Exactly solvable pieces for the spin-1/2 Heisenberg model on the stacked triangular lattice, J = (1, 1)

Spins 1/2 sit on the infinite stacked triangular lattice (identical layers directly above each other). Its 3D cell has one site (A), and A(1,0,0) is A shifted by (1,0,0) cells. Each cell's four bonds form two symmetry classes:
class 1, J₁ = 1: A–A(1,0,0), A–A(0,1,0), A–A(1,−1,0) (in a layer, making sheets)
class 2, J₂ = 1: A–A(0,0,1) (between layers, making chains)
H = Σ J Sᵢ·Sⱼ counts each bond once, with ħ = 1. Bound the ground-state energy per site, e.

Decimal bounds are rounded outwards (lower ones down, upper ones up). Gaps and percentages come from the printed numbers.

Let cₖ be the mean of ⟨S·S⟩ over class k. The classes have 3 and 1 bonds per site, so e = 3c₁ + c₂. An operator inequality on a small piece, averaged over its symmetry copies, constrains c₁ and c₂ in any state. Minimizing e under such constraints gives a lower bound. A piece's sites are numbered as listed, and a sum of spins shares its letter with its quantum number.

Single bonds allow −3/4 ≤ c₁, c₂ ≤ 1/4, so e ≥ −3, with the optimum c = (−3/4, −3/4).

Stars.
(a) On the eight-arm star {A, A(1,0,0), A(−1,0,0), A(0,1,0), A(0,−1,0), A(0,0,1), A(0,0,−1), A(1,−1,0), A(−1,1,0)}, K = S₂+…+S₉ and T = S₁+K give S₁·K = (1/2)T(T+1) − (1/2)K(K+1) − 3/8, with minimum −5/2 at (K, T) = (4, 7/2) (next −2 at (3, 5/2), then −3/2 at (2, 3/2)). Its bonds 1–2, 1–3, 1–4, 1–5, 1–8, 1–9 (class 1) and 1–6, 1–7 (class 2) give 6c₁ + 2c₂ ≥ −5/2, which the last optimum's −6 violates.
By (a), e = (1/2)(6c₁ + 2c₂) ≥ −5/4, now at c = (−1/3, −1/4).

Simplices.
(b) On the triangle {A, A(1,0,0), A(0,1,0)}, T = S₁+S₂+S₃ gives S₁·S₂ + S₁·S₃ + S₂·S₃ = (1/2)T(T+1) − 9/8, with minimum −3/4 at T = 1/2 (next 3/4 at 3/2). Its three bonds of class 1 give 3c₁ ≥ −3/4, which the last optimum's −1 violates.
They gain nothing, as c = (−1/4, −1/2) has the same energy and satisfies the earlier ones and the one inequality kept for these pieces.

Complete multipartite pieces.
(c) On the square {A, A(1,0,0), A(0,1,0), A(1,−1,0)} (opposite corners first), K = S₁+S₂, L = S₃+S₄ and T = K+L give K·L = (1/2)T(T+1) − (1/2)L(L+1) − (1/2)K(K+1), with minimum −2 at (K, L, T) = (1, 1, 0) (next −1 at (1, 1, 1)). Its four bonds of class 1 give 4c₁ ≥ −2, which the last optimum's −1 satisfies.
They gain nothing, as c = (−1/4, −1/2) still satisfies both inequalities kept for these pieces. The other is 2c₁ + 2c₂ ≥ −2, from equal weights on the square {A, A(1,0,1), A(1,0,0), A(0,0,1)} (opposite corners first).

Pieces with weighted inner bonds.
(d) On the 5-site piece {A, A(0,0,1), A(0,0,−1), A(1,0,0), A(0,1,0)}, K = S₄+S₅, L = S₂+S₃+K and T = S₁+L give 2S₁·L + S₄·S₅ = T(T+1) − L(L+1) + (1/2)K(K+1) − 3/2, with minimum −11/4 at (K, L, T) = (0, 1, 1/2) and (1, 2, 3/2) (next −7/4 at (1, 1, 1/2)). Its bonds 1–4, 1–5, 4–5 (class 1) and 1–2, 1–3 (class 2), counted with their weights, give 5c₁ + 4c₂ ≥ −11/4, which the last optimum's −13/4 violates.
(e) On the 9-site piece {A, A(0,0,1), A(0,0,−1), A(1,0,0), A(0,1,0), A(−1,0,0), A(−1,1,0), A(0,−1,0), A(1,−1,0)}, K = S₄+S₅, L = S₆+S₇, M = S₈+S₉, N = S₂+S₃+K+L+M and T = S₁+N give 2S₁·N + S₈·S₉ + S₆·S₇ + S₄·S₅ = T(T+1) − N(N+1) + (1/2)M(M+1) + (1/2)L(L+1) + (1/2)K(K+1) − 3, with minimum −17/4 at (K, L, M, N, T) = (0, 0, 0, 1, 1/2), (0, 0, 1, 2, 3/2), (0, 1, 1, 3, 5/2) and (1, 1, 1, 4, 7/2) (next −13/4), up to swapping like groups of sites. Its nine class-1 and two class-2 bonds, counted with their weights, give 15c₁ + 4c₂ ≥ −17/4, which the last optimum's −23/4 violates.
By (d) and (e), e = (3/40)(5c₁ + 4c₂) + (7/40)(15c₁ + 4c₂) ≥ −33/160 − 119/160 = −19/20, now at c = (−3/20, −1/2).

Trial states give upper bounds.
Point the spins in a plane, and turn them by 120°, 240° and 180° per cell along the three axes. Then c₁ = (1/4)cos 120° and c₂ = (1/4)cos 180°, so e ≤ −5/8 = −0.625.
Put A up, reversing with each step along the second or third axis. Then 2 of 3 and 1 of 1 bonds are antiparallel, so c = (−1/12, −1/4) and e ≤ −1/2 = −0.5.
On each antiparallel bond, with i up and j down, now apply exp(−2iθ SˣᵢSʸⱼ), and write s = sin θ, u = cos θ. These gates commute, and a partner of spin S shortens a site's mean spin by u^(2S). Summing 2S over a site's partners gives m = 6. With g = uᵐ⁻¹, a gated bond's ⟨S·S⟩ is multiplied by gᵢgⱼ + s(gᵢ + gⱼ), and any other's by u^(2S) for each partner that its ends don't share:
  c₁ = (1/12)u⁸ − (1/6)u¹⁰ − (1/3)su⁵
  c₂ = −(1/4)u¹⁰ − (1/2)su⁵
At s = 0.22, c ≈ (−0.1265, −0.2922) and e ≤ −0.6717.
Or isolate the square {A, A(0,1,1), A(0,1,0), A(0,0,1)}, repeated by (1,0,1), (1,0,−1) and (1,−2,0). Rotation-averaged ground states make all other bonds vanish. On {A, A(0,1,1), A(0,1,0), A(0,0,1)}, the levels are those of (c). So e ≤ (−2)/4 = −1/2 = −0.5.

Each row keeps the pieces above it, except in the last column. Gaps run from the exact fractions above to the −0.6717 of the gated state, relative to its magnitude.
pieces added | inequalities kept for these pieces (the strongest for each left side) | e ≥ | gap | e ≥ from these and single bonds
single bonds | 4 | −3.0000 | 347% | −3.0000
stars | 6 | −1.2500 | 86% | −1.2500
simplices | 1 | −1.2500 | 86% | −1.5000
complete multipartite pieces | 2 | −1.2500 | 86% | −2.0000
pieces with weighted inner bonds | 12 | −0.9500 | 41% | −0.9500
The last column also rests on:
  for simplices, e = c₂ + (3c₁) ≥ −3/4 − 3/4 = −3/2
  for complete multipartite pieces, e = (1/2)(4c₁) + (1/2)(2c₁ + 2c₂) ≥ −1 − 1 = −2
Of the inequalities kept in all rows together, 15 aren't printed above, as no bound in the table needs them.

So −0.9500 ≤ e ≤ −0.6717. The gated state leaves slack 0.9487 in (d) and 1.1837 in (e). Multiplied by 3/40 and 7/40, that is 26% and 74% of the gap of 0.2783. With e ≤ −0.6717, single bonds and the lettered inequalities force −0.250 ≤ c₁ ≤ 0.010; −0.699 ≤ c₂ ≤ 0.079.